A local average in the Ising antiferromagnet in a field on a three-dimensional net with coordination 4

The infinite net has sites A, B, C and D in each cell (x,y,z). The bonds are A–B, A–C(1,0,0), A–C(1,0,−1), A–D(0,−1,−1), B–C, B–D, B–D(0,0,−1), C–D(0,−1,0) and their translates, where a bare letter means cell 0. Each site has a spin + or −, and δᵢⱼ is 1 for equal spins and 0 otherwise, while uᵢ is 1 for + and 0 for −. The Boltzmann weight has a factor (1/2)^δᵢⱼ for each bond and 4^uᵢ for each site. Up to a shift of the energy's zero, that is H = −ΣJσᵢσⱼ − hΣσᵢ with βJ = −0.347 and βh = 0.693. Bound ⟨uᵢ⟩ on site B, averaged over the lattice's symmetries, in any periodic Gibbs state.

Bounds are rounded outwards (lower ones down, upper ones up), and the gaps between them come from the printed numbers.

Averaging over lattice symmetries keeps a state Gibbs. In a Gibbs state any finite set of free sites has Boltzmann probabilities given its boundary (the Dobrushin–Lanford–Ruelle equations), but the boundary's distribution is unknown. So any quantity's average lies between its least and greatest conditional mean, and terms that average to zero by symmetry may be added to it first. The tables give these conditional means, with one boundary state for each distinct row of means, and in each ⟨X⟩ is the wanted average.

Let site 0 = A be free, with the boundary 1 = B, 2 = C(1,0,0), 3 = C(1,0,−1), 4 = D(0,−1,−1). Take X = u₀ and Y = (u₁ + u₂ + u₃ + u₄)/4. By symmetry ⟨X⟩ = ⟨Y⟩.
boundary | odds +:− | X | Y | X − (11/25)(X − Y) | X − (6/11)(X − Y)
++++ | 1:4 | 1/5 | 1 | 0.552 | 7/11
+++− | 1:1 | 1/2 | 3/4 | 0.610 | 7/11
++−− | 4:1 | 4/5 | 1/2 | 0.668 | 7/11
+−−− | 16:1 | 16/17 | 1/4 | 0.637 | 0.564
−−−− | 64:1 | 64/65 | 0 | 896/1625 | 0.448
X − (11/25)(X − Y) is least at −−−−, so ⟨X⟩ ≥ 896/1625. X − (6/11)(X − Y) is greatest at ++++, +++− and ++−−, so ⟨X⟩ ≤ 7/11.

Let sites 0 = A and 1 = B be free, with the boundary 2 = C(1,0,0), 3 = C(1,0,−1), 4 = D(0,−1,−1), 5 = C, 6 = D, 7 = D(0,0,−1). Take X = (u₀ + u₁)/2, Y = (u₂ + u₃ + u₄ + u₅ + u₆ + u₇)/6, V = (δ₀₆ + δ₁₃)/2 and W = (δ₂₄ + δ₅₇)/2. By symmetry ⟨X⟩ = ⟨Y⟩ and ⟨V⟩ = ⟨W⟩.
boundary | odds ++:+−:−+:−− | X | Y | V | W | X − (10/39)(X − Y) − (1/18)(V − W) | X − (5/13)(X − Y)
++++++ | 1:4:4:4 | 5/13 | 1 | 5/13 | 1 | 0.577 | 0.621
+++++− | 1:1:4:1 | 1/2 | 5/6 | 1/2 | 1/2 | 0.585 | 0.628
++++−+ | 1:1:4:1 | 1/2 | 5/6 | 5/7 | 1 | 0.601 | 0.628
++++−− | 4:1:16:1 | 25/44 | 2/3 | 37/44 | 1/2 | 0.5745 | 0.606
+++−+− | 4:1:16:1 | 25/44 | 2/3 | 25/44 | 1 | 0.617 | 0.606
+++−−− | 16:1:64:1 | 97/164 | 1/2 | 145/164 | 1 | 0.5744 | 0.556
++−++− | 4:4:4:1 | 8/13 | 2/3 | 8/13 | 0 | 0.594 | 0.635
++−+−+ | 4:4:4:1 | 8/13 | 2/3 | 1/2 | 1/2 | 0.629 | 0.635
++−+−− | 16:4:16:1 | 26/37 | 1/2 | 49/74 | 0 | 0.614 | 0.625
++−−+− | 16:4:16:1 | 26/37 | 1/2 | 26/37 | 1/2 | 0.639 | 0.625
++−−−− | 64:4:64:1 | 14/19 | 1/3 | 193/266 | 1/2 | 0.621 | 0.582
+−++−+ | 4:4:4:1 | 8/13 | 2/3 | 5/13 | 1 | 0.663 | 0.635
+−++−− | 16:4:16:1 | 26/37 | 1/2 | 11/37 | 1/2 | 0.662 | 0.625
+−+−+− | 16:4:16:1 | 26/37 | 1/2 | 25/74 | 1 | 0.688 | 0.625
+−+−−− | 64:4:64:1 | 14/19 | 1/3 | 5/19 | 1 | 0.674 | 0.582
+−−+−− | 64:16:16:1 | 80/97 | 1/3 | 17/97 | 0 | 0.689 | 185/291
+−−−+− | 64:16:16:1 | 80/97 | 1/3 | 1/2 | 1/2 | 0.699 | 185/291
+−−−−− | 256:16:64:1 | 296/337 | 1/6 | 41/337 | 1/2 | 0.717 | 0.605
−+−−+− | 64:16:16:1 | 80/97 | 1/3 | 80/97 | 1 | 0.708 | 185/291
−+−−−− | 256:16:64:1 | 296/337 | 1/6 | 385/674 | 1 | 0.720 | 0.605
−−−−−− | 1024:64:64:1 | 0.944 | 0 | 65/1153 | 1 | 0.754 | 0.581
X − (10/39)(X − Y) − (1/18)(V − W) is least at +++−−−, so ⟨X⟩ ≥ 0.5744. X − (5/13)(X − Y) is greatest at +−−+−−, +−−−+− and −+−−+−, so ⟨X⟩ ≤ 185/291.

Using every such identity gives a linear program for the boundary states' probabilities. Each row below adds one set of free sites, which replaces any that it contains. Gaps are relative to |⟨uᵢ⟩ − 1/2|, the distance from random states, which is 0.112 at the last row's midpoint.
region added | unknowns | ⟨uᵢ⟩ ≥ | ⟨uᵢ⟩ ≤ | gap | time
each single site | 10 | 0.551 | 0.637 | 77% | <0.01 s
A, B | 36 | 0.576 | 0.634 | 52% | 0.01 s
C(1,0,−1), A | 72 | 0.585 | 0.632 | 42% | 0.03 s
A, C(1,0,0), A(0,0,1) | 172 | 0.589 | 0.629 | 36% | 0.05 s
A, B, C | 272 | 0.592 | 0.629 | 33% | 0.07 s
C(1,0,−1), A, C(1,0,0), A(0,0,1) | 664 | 0.594 | 0.629 | 31% | 0.3 s
D(0,−1,0), A, B, C(1,0,0), A(0,0,1) | 1,720 | 0.597 | 0.626 | 26% | 5 s

In row 5, the range is [0.214, 0.962] from one region and its own symmetries alone, [0.576, 0.631] with identities between single sites and [0.591, 0.629] with those between pairs. With the weight (1/2)^(δᵢⱼ) changed to w^(δᵢⱼ), row 5 gives [0.502, 0.586] at w = 1/5, [0.523, 0.598] at w = 1/3, [0.667, 0.676] at w = 2/3 and [0.721, 0.723] at w = 4/5.